Inner projections for two electrons on a sphere

Two electrons on the surface of a sphere in ℝ³ have H = −½(∇₁² + ∇₂²) + V, with V = 3/r along the chord r, for unit radius. For a radius of 3 bohr the energy is E/9 hartree. E is the lowest level of symmetry ¹D°, whose states are functions of r times (x₁y₂ − x₂y₁)(z₁ − z₂) + (x₁z₂ − x₂z₁)(y₁ − y₂).

Bounds are rounded outwards (lower ones down, upper ones up). Gaps come from the printed numbers.

Write the state as f(r) times the free state with orbital momenta 1 and 2. On f, H = 4 + K + V, and means ⟨…⟩ have the weight r⁵(4 − r²) on [0, 2]. Here Krᵏ = ¼k(k + 8) rᵏ − k(k + 4) rᵏ⁻², so Kr = −5/r + (9/4)r and Kr² = −12 + 5r². Its levels are 0, 5, 12, … ⟨Krᵏ⟩ = 0 and ⟨r⟩ = 32/21 give ⟨r⁻¹⟩ = 24/35, ⟨r²⟩ = 12/5, ⟨r³⟩ = 128/33, ⟨r⁴⟩ = 32/5 and ⟨r⁵⟩ = 1536/143.

Schwarz's inequality gives V ≥ |g⟩⟨g|/⟨g²/V⟩ for any g. Choosing g = (K − ε)f makes this weaker repulsion solvable: it lifts as many of K's levels above ε as the quadratic form G = ⟨fg⟩ + ⟨g²/V⟩ has negative directions. Try f = 1 + (3/5)r, with Kf = −3/r + (27/20)r and 1/V = r/3:
⟨f²⟩ = ⟨1 + (6/5)r + (9/25)r²⟩ = 1 + 64/35 + 108/125 = 3231/875
⟨f Kf⟩ = ⟨−3/r − 9/5 + (27/20)r + (81/100)r²⟩ = −72/35 − 9/5 + 72/35 + 243/125 = 18/125
⟨rf²⟩ = ⟨r + (6/5)r² + (9/25)r³⟩ = 32/21 + 72/25 + 384/275 = 33496/5775
⟨rf Kf⟩ = ⟨−3 − (9/5)r + (27/20)r² + (81/100)r³⟩ = −3 − 96/35 + 81/25 + 864/275 = 246/385
⟨r(Kf)²⟩ = ⟨9/r − (81/10)r + (729/400)r³⟩ = 216/35 − 432/35 + 1944/275 = 1728/1925.
So G ≈ 0.44322 − 4.1185ε + 1.9334ε², negative from 0.114 to 2.017. Hence E − 4 ≥ 2.016. This f has the exact cusp, so (K + V)f = 9/5 + (27/20)r, with mean 2.01671 and variance 0.000417. Temple's bound with the free level 5 is 2.016.

At ε = 2.016, one level must be lifted:
f = 1 + 0.59r − 0.0094r²
g = −2.95/r − 1.9032 + 0.13806r − 0.0280496r²
⟨fg⟩ ≈ ⟨−2.95/r − 3.6437 − 0.957098r + 0.0712959r² − 0.017847r³ + 0.000263666r⁴⟩ ≈ −7.02142
⟨g²/V⟩ ≈ ⟨2.90083/r + 3.74296 + 0.935872r − 0.120006r² + 0.0419429r³ − 0.00258169r⁴ + 0.00026226r⁵⟩ ≈ 7.01916.
G ≈ −0.00226 < 0, so E − 4 ≥ 2.016. Bazley's projection on 1, 2, 4, 8 and 16 of K's eigenfunctions gives 1.968, 2.0107, 2.01611, 2.016604 and 2.0166359.

Building f from the first n of 1, r, r², …, with Rayleigh–Ritz in the same, encloses E − 4. Gaps are relative to V's shift of this level, about 2.02.
n | lower | upper | gap | time
2 | 2.016624 | 2.016641 | 0.00084% | 8 ms
3 | 2.01663738 | 2.01663752 | 6.9×10⁻⁶% | 10 ms
4 | 2.0166374975 | 2.0166374997 | 1.1×10⁻⁷% | 10 ms
So 6.0166374975 ≤ E ≤ 6.0166374997.